Ising model on the tetragonal lattice of chains, with J₁, J₂, Y and h

The infinite tetragonal lattice of chains consists of the integer points (x, y, z), with metric R² = 3x² + 3y² + z². Each site has a spin σ = ±1, and H = Σ J σᵢσⱼ + Σ Y σᵢσⱼσₖσₗ − Σ h σᵢ, counting each pair once, with couplings labelled by symmetry class. Y acts on every image of the rectangle (0,0,0), (1,0,0), (0,0,1), (1,0,1) (2 per site).

class | R² | example | pairs per site
1 | 1 | (0,0,0) to (0,0,1) | 1
2 | 3 | (0,0,0) to (1,0,0) | 2

Bound the ground-state energy per site, E₀, for (J₁, J₂, Y, h) = (−3, 2, 1, 4), (3, −1, 1, 5) and (3, −2, 1, 2).

With spatial averages M = ⟨σ⟩, C = ⟨σᵢσⱼ⟩ and U = ⟨σᵢσⱼσₖσₗ⟩, the energy per site is E = J₁C₁ + 2J₂C₂ + 2YU − hM. An inequality that holds in every state of a small cluster can be averaged over all the cluster's symmetry images. That makes it a linear constraint on these moments in any configuration, periodic or not. Below, a, b, c, … are the values on a cluster's sites, in order, and brackets give the classes of their pairs. Each step adds a constraint that the last optimum violates, and minimizes E again. The steps were picked from a wider search, with the final certificate known.

For (−3, 2, 1, 4), E = −4M − 3C₁ + 4C₂ + 2U. Term by term, E ≥ −13 at the moments (M, C₁, C₂, U) = (1, 1, −1, −1).
On the pair a (0,0,0), b (1,0,0) [in class 2], L₁ = ⟨(1−a)(1−b)⟩ = 1 − 2M + C₂ ≥ 0. It was −2 at the last optimum; now linear programming gives E ≥ −9 at (0, 1, −1, −1).
On the rectangle a (0,0,0), b (1,0,0), c (0,0,1), d (1,0,1), add these lines, whose means follow the arrows:
  −(ac + bd) → −2C₁
  abcd → U
Over 2⁴ states the least sum is −1, so L₂ = 1 − 2C₁ + U ≥ 0. It was −2; now E ≥ −6 at (0, 0, −1, −1).
On the sites of L₂, add:
  ab + cd → 2C₂
  abcd → U
Over 2⁴ states the least sum is −1, so L₃ = 1 + 2C₂ + U ≥ 0. It was −2; now E ≥ −5 at (0, 1, −1, 1).
The certificate is E + 5 = 2L₁ + (3/2)L₂ + (1/2)L₃ + (1 + C₂), in which no term is negative. From above, a search of periodic cells suggests σ = −1 only where x + y ≡ 0 mod 2 (2-site cell). Per cell 0 of 2 and 4 of 4 pairs are antiparallel, which matches the optimum, so E₀ = −5.
Relative to the ordering energy (a uniformly random configuration’s energy minus this one’s), 5, the gap went 160%, 80%, 20%, 0, and dropping one constraint reopens it to 80% (L₁), 40% (L₂) or 20% (L₃). For general couplings the multipliers are h/2 on L₁, −J₁/2 on L₂, (J₁ + 4Y)/2 on L₃ and (4J₂ − 2J₁ − 8Y − h)/2 on (1 + C₂). Varying h alone, the proof holds for 0 ≤ h ≤ 6. Above 6 the structure is beaten by σ = −1 only where 2x + 2y + z ≡ 0 mod 4 (4-site cell), with moments (1/2, 0, 0, −1).

For (3, −1, 1, 5), E = −5M + 3C₁ − 2C₂ + 2U. With L₁ to L₃, E ≥ −12 at (1, −1, 1, −1).
On (0,0,0), (0,0,1) [in class 1], L₄ = ⟨(1−a)(1−b)⟩ = 1 − 2M + C₁ ≥ 0. It was −2; now E ≥ −7 at (0, −1, 1, −1).
On the sites of L₂, add:
  −(ab + cd) → −2C₂
  abcd → U
Over 2⁴ states the least sum is −1, so L₅ = 1 − 2C₂ + U ≥ 0. It was −2; now E ≥ −5 at (0, −1, 0, −1).
On the sites of L₂, add:
  ac + bd → 2C₁
  abcd → U
Over 2⁴ states the least sum is −1, so L₆ = 1 + 2C₁ + U ≥ 0. It was −2; now E ≥ −9/2 at (1/2, 0, 0, −1).
The certificate is E + 9/2 = (5/2)L₄ + L₅ + (1/4)L₆ + (3/4)(1 + U). Take σ = −1 only where 2x + 2y + z ≡ 0 mod 4 (4-site cell). Per cell 2 of 4 and 4 of 8 pairs are antiparallel, which matches the optimum, so E₀ = −9/2.
Relative to the ordering energy, 9/2, the gap went 167%, 56%, 11%, 0, and dropping one constraint reopens it to 78% (L₄), 44% (L₅) or 11% (L₆). For general couplings the multipliers are h/2 on L₄, −J₂ on L₅, (2J₁ − h)/4 on L₆ and (4J₂ + 8Y + h − 2J₁)/4 on (1 + U). Varying Y alone, the proof holds for Y ≥ 5/8. Below 5/8 the structure is beaten by σ = −1 only where z ≡ 0 mod 2 (2-site cell), with moments (0, −1, 1, 1).

For (3, −2, 1, 2), E = −2M + 3C₁ − 4C₂ + 2U. With L₁ to L₆, E ≥ −5 at (0, −1, 1, 1).
The certificate is E + 5 = L₄ + 2L₅ + 2(1 + C₁). Take σ = −1 only where z ≡ 0 mod 2 (2-site cell). Per cell 2 of 2 and 0 of 4 pairs are antiparallel, which matches the optimum, so E₀ = −5.
Relative to the ordering energy, 5, dropping one constraint reopens the gap to 40% (L₄) or 40% (L₅). The simpler choice of σ = +1 everywhere has moments (1, 1, 1, 1), so the certificate's nonzero term is 1 + C₁ = 2, and it lies 2·2 = 4 above the lower bound.

The searches whose results were kept took 0.8 s.